112 electrons with spin and two valleys in a two-dimensional parabolic dot

N = 112 electrons with spin and two valleys have H = Σ½(pᵢ² + rᵢ²) + ΣV(rᵢⱼ) on ℝ², in oscillator units, with V = 2/r for each of 6216 pair distances r. E is the ground-state energy.

Bounds are rounded outwards (lower ones down, upper ones up), and the constants in the tangent bound in the safe direction. Gaps come from the printed numbers.

Filling shells gives 4 × 1 + 8 × 2 + 12 × 3 + 16 × 4 + 20 × 5 + 24 × 6 + 28 × 7 = 560 for V = 0, of which 559 is internal. Keeping fractions x of the internal kinetic energy and y of the trap leaves 559√(xy).

Tangent: convexity in r² gives 1/r ≥ 3/(2 × 6.2) − r²/(2 × 6.2³). Over 6216 pairs that uses 112 × 2/6.2³ ≤ 0.939882 of the trap, so E ≥ 1 + 559√0.060118 + 18648/6.2, at least 3145.80.

Pairs: give them 0.4 of the kinetic energy and 0.96 of the trap, as 0.8p²/112 + 0.96r²/224 + 2/r each. Its levels are certified to be at least 0.4968 if even and 0.4970 if odd, and the Young diagram [4²⁸] allows the most even pairs, (6216 − 1344)/2 = 2436. So E ≥ 1 + 559√(0.6 × 0.04) + 2436 × 0.4968 + 3780 × 0.4970 ≥ 3176.46. Giving them everything, as Hall and Post do, yields 3169.32.

Onsager: centre a countercharge 112 on the centre of mass, ρ = 0, with surface density ∝ √(8.2² − ρ²). In the plane its potential is at least 84π(1 − ρ²/134.48)/8.2, and its self-energy is 3763.2π/8.2. Spreading each electron on a sphere of radius 8.2/√336 costs at most √336/8.2. As field energy is positive, ΣV + 0.957233 × ½Σρᵢ² ≥ 2 × (2162.6417 − 250.3651) up to rounding, so E ≥ 1 + 559√0.042767 + 3824.5532, at least 3941.15.

From above, take the closed-shell determinant at internal frequency Ω. By relative quanta q, with 1/r in units of √(πΩ/2):
q | pairs | ⟨1/r⟩ | product
0 | 208929/512 | 1 | 408.064
1 | 121555/128 | 1/2 | 474.824
2 | 164745/256 | 1/2 | 321.768
3 | 135695/128 | 3/8 | 397.544
4 | 303135/512 | 3/8 | 222.023
5 | 54915/64 | 5/16 | 268.140
6 | 54831/128 | 5/16 | 133.865
7 | 35595/64 | 35/128 | 152.078
8 | 126063/512 | 35/128 | 67.325
9 | 35175/128 | 63/256 | 67.628
10 | 25641/256 | 63/256 | 24.649
11 | 10395/128 | 231/1024 | 18.320
12 | 9009/512 | 231/1024 | 3.969
The sum is 2560.197, so the energy is 1 + 279.5(Ω + 1/Ω) + 6417.462√Ω, and Ω = 0.19 gives E ≤ 4322.47.

Relative to the shift 4322.47 − 560, the gaps are 31% for the tangent, 30% for pairs and 10% for Onsager, so 3941.15 ≤ E ≤ 4322.47.

For other N:
N | free | tangent point | tangent bound | radius | Onsager | Ω | upper
56 | 200 | 4.95 | 989.40 | 6.55 | 1182.19 | 0.22 | 1350.08
111 | 553 | 6.2 | 3099.51 | 8.2 | 3880.39 | 0.19 | 4258.24
113 | 568 | 6.25 | 3192.99 | 8.25 | 4001.69 | 0.19 | 4387.71
224 | 1584 | 7.8 | 9981.59 | 10.3 | 12939.08 | 0.17 | 13805.99